Binary alloy on the sodalite net, with V₁, V₂, V₃, W₁ and W₂

The infinite sodalite net has sites (2,1,0), (1,2,0), (2,0,1), (0,2,1), (1,0,2), (0,1,2), repeated with periods (2,2,2), (2,−2,2) and (−2,2,2), with metric R² = x² + y² + z². Each site has an occupation n = 0 or 1, and H = Σ V nᵢnⱼ + Σ W nᵢnⱼnₖ, counting each pair once, with couplings labelled by symmetry class. A solute atom has n = 1, and a host atom n = 0. W₁ acts on every image of the right triangle (2,−1,0), (2,1,0), (2,0,1) (2 per site). W₂ acts on every image of the triangle (2,1,0), (1,2,0), (2,0,1) (4 per site).

class | R² | example | pairs per site
1 | 2 | (2,1,0) to (1,2,0) | 2
2 | 4 | (2,−1,0) to (2,1,0) | 1
3 | 6 | (1,2,0) to (2,0,1) | 4

Bound the least energy per site E₀ at each concentration θ from 0 to 1, for (V₁, V₂, V₃, W₁, W₂) = (6, −6, 3, −2, 2), (8, 2, −1, −1, 1), (3, 3, −1, −1, 1), (3, 1, 1, −1, 1) and (−6, 3, 1, 2, 1).

With spatial averages θ = ⟨n⟩, P = ⟨nᵢnⱼ⟩ and T = ⟨nᵢnⱼnₖ⟩, the energy per site is E = 2V₁P₁ + V₂P₂ + 4V₃P₃ + 2W₁T₁ + 4W₂T₂. An inequality that holds in every state of a small cluster can be averaged over all the cluster's symmetry images. That makes it a linear constraint on these moments in any configuration, periodic or not. Below, a, b, c, … are the values on a cluster's sites, in order, and brackets give the classes of their pairs. Coexisting domains of two structures attain the chord between their points (θ, E). Kanamori's method proves a chord to be E₀ by writing E minus the chord as a sum of nonnegative terms.

For (6, −6, 3, −2, 2), E = 12P₁ − 6P₂ + 12P₃ − 4T₁ + 8T₂. A search of periodic cells suggests these structures, with moments (θ, P₁, P₂, P₃, T₁, T₂):
I: the pure host; (0, 0, 0, 0, 0, 0); E = 0
II: solute atoms only where x ≡ 1 mod 2 (6-site cell, space group I4/mmm); (1/3, 0, 1/3, 0, 0, 0); E = −2
III: host atoms only where y ≡ 1 mod 2 (6-site cell, space group I4/mmm); (2/3, 1/3, 2/3, 1/3, 1/3, 0); E = 8/3
IV: the pure solute; (1, 1, 1, 1, 1, 1); E = 22

On the pair a (2,−1,0), b (2,1,0) [in class 2], L₁ = ⟨b(1−a)⟩ = θ − P₂ ≥ 0.
On the right triangle a (2,−1,0), b (2,1,0), c (2,0,1) [ac, bc in class 1; abc in T₁], ⟨ac(1−b) + bc(1−a)⟩ = 2P₁ − 2T₁, so L₂ = P₁ − T₁ ≥ 0.
Chord I–II is exact, as E + 6θ = 6L₁ + 4L₂ + 8P₁ + 12P₃ + 8T₂ ≥ 0.
On (1,2,0), (2,0,1), (0,1,2) [all pairs in class 3], the integer N = a+b+c has ⟨N⟩ = 3θ and ⟨N²⟩ = 3θ + 6P₃, so (N−1)(N−2) ≥ 0 gives L₃ = 1 − 3θ + 3P₃ ≥ 0.
On (2,1,0), (1,2,0), (2,0,1) [ab, ac in class 1; bc in 3], (a+b+c−1)(a+b+c−2) ≥ 0 gives L₄ = 1 − 3θ + 2P₁ + P₃ ≥ 0.
Chord II–III is exact, as E − (14θ − 20/3) = 6L₁ + 4L₂ + (8/3)L₃ + 4L₄ + 8T₂ ≥ 0.
On (1,2,0), (2,0,1) [in class 3], L₅ = ⟨(1−a)(1−b)⟩ = 1 − 2θ + P₃ ≥ 0.
On (2,1,0), (1,2,0) [in class 1], L₆ = ⟨(1−a)(1−b)⟩ = 1 − 2θ + P₁ ≥ 0.
On (2,1,0), (1,2,0), (2,0,1) [ab, ac in 1; bc in 3; abc in T₂], ⟨b(1−a)(1−c) + c(1−a)(1−b)⟩ = 2θ − 2P₁ − 2P₃ + 2T₂, so L₇ = θ − P₁ − P₃ + T₂ ≥ 0.
Chord III–IV is exact, as E − (58θ − 36) = 6L₁ + 4L₂ + 20L₅ + 16L₆ + 8L₇ ≥ 0.

The formation energies E − 22θ are −28/3 (II) and −12 (III). A linear program at fixed θ also bounds E₀, starting from the range that the one-site moment leaves each term alone (Fréchet's inequalities). The table gives its bound at the θ of II and III as larger clusters are admitted, and the worst gap there, relative to the 176/27 by which III beats a random arrangement with the same θ, which has E = 248/27.

θ | 1/3 | 2/3 | gap
each term alone (Fréchet) | −10/3 | 4/3 | 20%
plus L on ≤ 3 sites | −2 | 8/3 | 0

For (8, 2, −1, −1, 1), E = 16P₁ + 2P₂ − 4P₃ − 2T₁ + 4T₂. The candidates are:
I: θ = 0, E = 0
V: solute atoms only at (1,2,0), (3,2,0), (2,0,1), (0,1,2), (0,3,2), (2,0,3), with periods (4,0,0), (0,4,0), (0,0,4) (12-site cell, space group Pm-3n); (1/2, 0, 1/2, 1/2, 0, 0); E = −1
IV: θ = 1, E = 16

On (2,−1,0), (2,1,0), (1,0,2) [ab in 2; ac, bc in 3], (a+b−c)(a+b−c−1) ≥ 0 gives L₈ = θ + P₂ − 2P₃ ≥ 0.
Chord I–V is exact, as E + 2θ = 2L₂ + 2L₈ + 14P₁ + 4T₂ ≥ 0.
On (2,−1,0), (2,1,0), (2,0,1) [ac, bc in 1; ab in 2; abc in T₁], L₉ = ⟨(1−a)(1−b)(1−c)⟩ = 1 − 3θ + 2P₁ + P₂ − T₁ ≥ 0.
Chord V–IV is exact, as E − (34θ − 18) = 16L₆ + 4L₇ + 2L₉ ≥ 0.

For (3, 3, −1, −1, 1), E = 6P₁ + 3P₂ − 4P₃ − 2T₁ + 4T₂. The candidates are:
I: θ = 0, E = 0
VI: solute atoms only at (2,1,0), (0,2,1), (1,0,2), with periods (4,0,0), (0,4,0), (0,0,4) (12-site cell, space group R32); (1/4, 0, 0, 1/8, 0, 0); E = −1/2
V: θ = 1/2, E = −1/2
VII: host atoms only at (3,2,0), (0,1,2), (2,0,3), with periods (4,0,0), (0,4,0), (0,0,4) (12-site cell, space group R32); (3/4, 1/2, 1/2, 5/8, 1/4, 3/8); E = 3
IV: θ = 1, E = 7

Chord I–VI is exact, as E + 2θ = 2L₂ + 2L₈ + 4P₁ + P₂ + 4T₂ ≥ 0.
On the square a (2,0,−1), b (2,−1,0), c (2,1,0), d (2,0,1) [ab, ac, bd, cd in 1; ad, bc in 2], N = a+b+c+d has ⟨N⟩ = 4θ and ⟨N²⟩ = 4θ + 8P₁ + 4P₂, so (N−1)(N−2) ≥ 0 gives L₁₀ = 1 − 4θ + 4P₁ + 2P₂ ≥ 0.
Chord VI–V is exact, as E + 1/2 = 2L₂ + 2L₈ + (1/2)L₁₀ + 2P₁ + 4T₂ ≥ 0.
On the sites of L₁₀, N = a+b+c+d has ⟨N⟩ = 4θ and ⟨N²⟩ = 4θ + 8P₁ + 4P₂, so (N−2)(N−3) ≥ 0 gives L₁₁ = 3 − 8θ + 4P₁ + 2P₂ ≥ 0.
Chord V–VII is exact, as E − (14θ − 15/2) = 4L₆ + 4L₇ + 2L₉ + (1/2)L₁₁ ≥ 0.
On the sites of L₁, L₁₂ = ⟨(1−a)(1−b)⟩ = 1 − 2θ + P₂ ≥ 0.
Chord VII–IV is exact, as E − (16θ − 9) = 6L₆ + 4L₇ + 2L₉ + L₁₂ ≥ 0.
The formation energies E − 7θ are −9/4 (VI), −4 (V) and −9/4 (VII).

For (3, 1, 1, −1, 1), E = 6P₁ + P₂ + 4P₃ − 2T₁ + 4T₂. The candidates are:
I: θ = 0, E = 0
VIII: solute atoms only at (1,0,2), with periods (2,2,2), (2,−2,2), (−2,2,2) (6-site cell, space group I-4m2); (1/6, 0, 0, 0, 0, 0); E = 0
IX: solute atoms only where 9x − 3y + 2z ≡ 0, 3, 12, 21 mod 24 (36-site cell, space group Cmce); (2/9, 0, 1/18, 0, 0, 0); E = 1/18
II: θ = 1/3, E = 1/3
X: solute atoms only at (2,1,0), (2,3,0), (0,2,1), (0,1,2), (0,3,2), (0,2,3), with periods (2,2,2), (2,−2,2), (4,0,−4) (12-site cell, space group C2/m); (1/2, 1/6, 5/12, 1/6, 1/6, 0); E = 7/4
III: θ = 2/3, E = 10/3
IV: θ = 1, E = 13

Chord I–VIII is exact, as E = 2L₂ + 4P₁ + P₂ + 4P₃ + 4T₂ ≥ 0.
On a (2,0,−1), b (2,1,0), c (1,2,0), d (3,2,0), e (2,0,1) [ab, bc, bd, be in 1; ae, cd in 2; ac, ad, ce, de in 3], N = a+b+c+d+e has ⟨N⟩ = 5θ and ⟨N²⟩ = 5θ + 8P₁ + 4P₂ + 8P₃, so (N−1)(N−2) ≥ 0 gives L₁₃ = 1 − 5θ + 4P₁ + 2P₂ + 4P₃ ≥ 0.
Chord VIII–IX is not proved: E − (θ − 1/5) = 2L₂ + (1/5)L₁₃ + (16/5)P₁ + (3/5)P₂ + (16/5)P₃ + 4T₂ ≥ 0 falls 1/30 short, at moments (1/5, 0, 0, 0, 0, 0) for which no structure was found.
Chord IX–II is exact, as E − ((5/2)θ − 1/2) = 2L₂ + (1/2)L₁₃ + 2P₁ + 2P₃ + 4T₂ ≥ 0.
On a (2,0,−1), b (2,1,0), c (1,2,0), d (3,2,0), e (2,0,1), add these lines, whose means follow the arrows:
  −2(a + c + d + e) − 3b → −11θ
  2(ab + bc + bd + be) → 8P₁
  ae + cd → 2P₂
  ac + ad + ce + de → 4P₃
  −(abe + bcd) → −2T₁
  −(abc + abd + bce + bde) → −4T₂
Over 2⁵ states the least sum is −3, so L₁₄ = 3 − 11θ + 8P₁ + 2P₂ + 4P₃ − 2T₁ − 4T₂ ≥ 0.
Chord II–X is exact, as E − ((17/2)θ − 5/2) = L₂ + (1/2)L₃ + (1/2)L₄ + (1/2)L₁₄ + 6T₂ ≥ 0.
On the square a (2,0,−1), b (2,−1,0), c (2,1,0), d (2,0,1), add:
  −4(a + b + c + d) → −16θ
  4(ab + ac + bd + cd) → 16P₁
  4(ad + bc) → 8P₂
  −3(abc + abd + acd + bcd) → −12T₁
Over 2⁴ states the least sum is −4, so L₁₅ = 1 − 4θ + 4P₁ + 2P₂ − 3T₁ ≥ 0.
Chord X–III is exact, as E − ((19/2)θ − 3) = (1/2)L₂ + (3/4)L₃ + (7/4)L₄ + (1/2)L₁₅ + 4T₂ ≥ 0.
Chord III–IV is exact, as E − (29θ − 16) = (1/2)L₂ + 8L₅ + (15/2)L₆ + 4L₇ + (1/2)L₁₅ ≥ 0.
The formation energies E − 13θ are −13/6 (VIII), −17/6 (IX), −4 (II), −19/4 (X) and −16/3 (III).

For (−6, 3, 1, 2, 1), E = −12P₁ + 3P₂ + 4P₃ + 4T₁ + 4T₂. The candidates are:
I: θ = 0, E = 0
XI: solute atoms only where x + y + z ≡ 0 mod 3 (18-site cell, space group P-3m1); (1/3, 1/6, 0, 1/12, 0, 1/12); E = −4/3
XII: solute atoms only at (0,2,1), (1,0,2), (0,1,2), with periods (2,2,2), (2,−2,2), (−2,2,2) (6-site cell, space group R32); (1/2, 1/4, 0, 1/4, 0, 1/8); E = −3/2
XIII: host atoms only at (2,0,−1), (0,2,−1), (5,2,0), (2,5,0), (1,0,2), (0,1,2), with periods (2,2,2), (−2,6,−2), (−2,−2,6) (24-site cell, space group R3m); (3/4, 9/16, 1/2, 1/2, 3/8, 3/8); E = −1/4
XIV: host atoms only where 3x − 3y + 2z ≡ 0, 3 mod 12 (18-site cell, space group Fmm2); (7/9, 7/12, 5/9, 5/9, 7/18, 7/18); E = 0
XV: host atoms only at (2,0,1), with periods (2,2,2), (2,−2,2), (−2,2,2) (6-site cell, space group I-4m2); (5/6, 2/3, 2/3, 2/3, 1/2, 1/2); E = 2/3
IV: θ = 1, E = 3

On (2,1,0), (1,2,0), (2,0,1) [bc in class 3; abc in T₂], L₁₆ = ⟨bc(1−a)⟩ = P₃ − T₂ ≥ 0.
On the tetrahedron a (2,0,−1), b (2,1,0), c (1,2,0), d (2,0,1) [ab, bc, bd in class 1; abc, bcd in T₂; abd in T₁], L₁₇ = ⟨abcd + b(1−a)(1−c)(1−d)⟩ = θ − 3P₁ + T₁ + 2T₂ ≥ 0.
Chord I–XI is exact, as E + 4θ = 4L₁₆ + 4L₁₇ + 3P₂ ≥ 0.
On the sites of L₂, L₁₈ = ⟨c(1−a)(1−b)⟩ = θ − 2P₁ + T₁ ≥ 0.
On the tetrahedron a (2,0,−1), b (1,2,0), c (3,2,0), d (2,0,1) [ad, bc in 2; ab, ac, bd, cd in 3], N = a+b+c+d has ⟨N⟩ = 4θ and ⟨N²⟩ = 4θ + 4P₂ + 8P₃, so (N−1)(N−2) ≥ 0 gives L₁₉ = 1 − 4θ + 2P₂ + 4P₃ ≥ 0.
On the sites of L₁₄, add:
  3b → 3θ
  −2(ab + bc + bd + be) → −8P₁
  abe + bcd → 2T₁
  abc + abd + bce + bde → 4T₂
Over 2⁵ states the least sum is 0, so L₂₀ = 3θ − 8P₁ + 2T₁ + 4T₂ ≥ 0.
Chord XI–XII is exact, as E − (−θ − 1) = 2L₁₈ + L₁₉ + L₂₀ + P₂ ≥ 0.
Chord XII–XIII is exact, as E − (5θ − 4) = L₁₂ + L₁₄ + 2L₁₈ + 2L₂₀ ≥ 0.
Chord XIII–XIV is exact, as E − (9θ − 7) = 4L₅ + 3L₁₂ + 2L₁₈ + L₂₀ ≥ 0.
Chord XIV–XV is not proved: E − (12θ − 47/5) = (32/5)L₅ + (12/5)L₇ + 3L₁₂ + (16/5)L₁₈ + (2/5)L₂₀ ≥ 0 falls 1/15 short.
Chord XV–IV is exact, as E − (14θ − 11) = 8L₅ + 4L₇ + 3L₁₂ + 4L₁₈ ≥ 0.
The formation energies E − 3θ are −7/3 (XI), −3 (XII), −5/2 (XIII), −7/3 (XIV) and −11/6 (XV). At θ = 1/2 the linear program's bound, with Fréchet's inequalities always kept, drops from −3/2 to −7/4 without L₁₈ and −13/8 without L₂₀. No other single L matters there.

The searches whose results were kept took 2 s.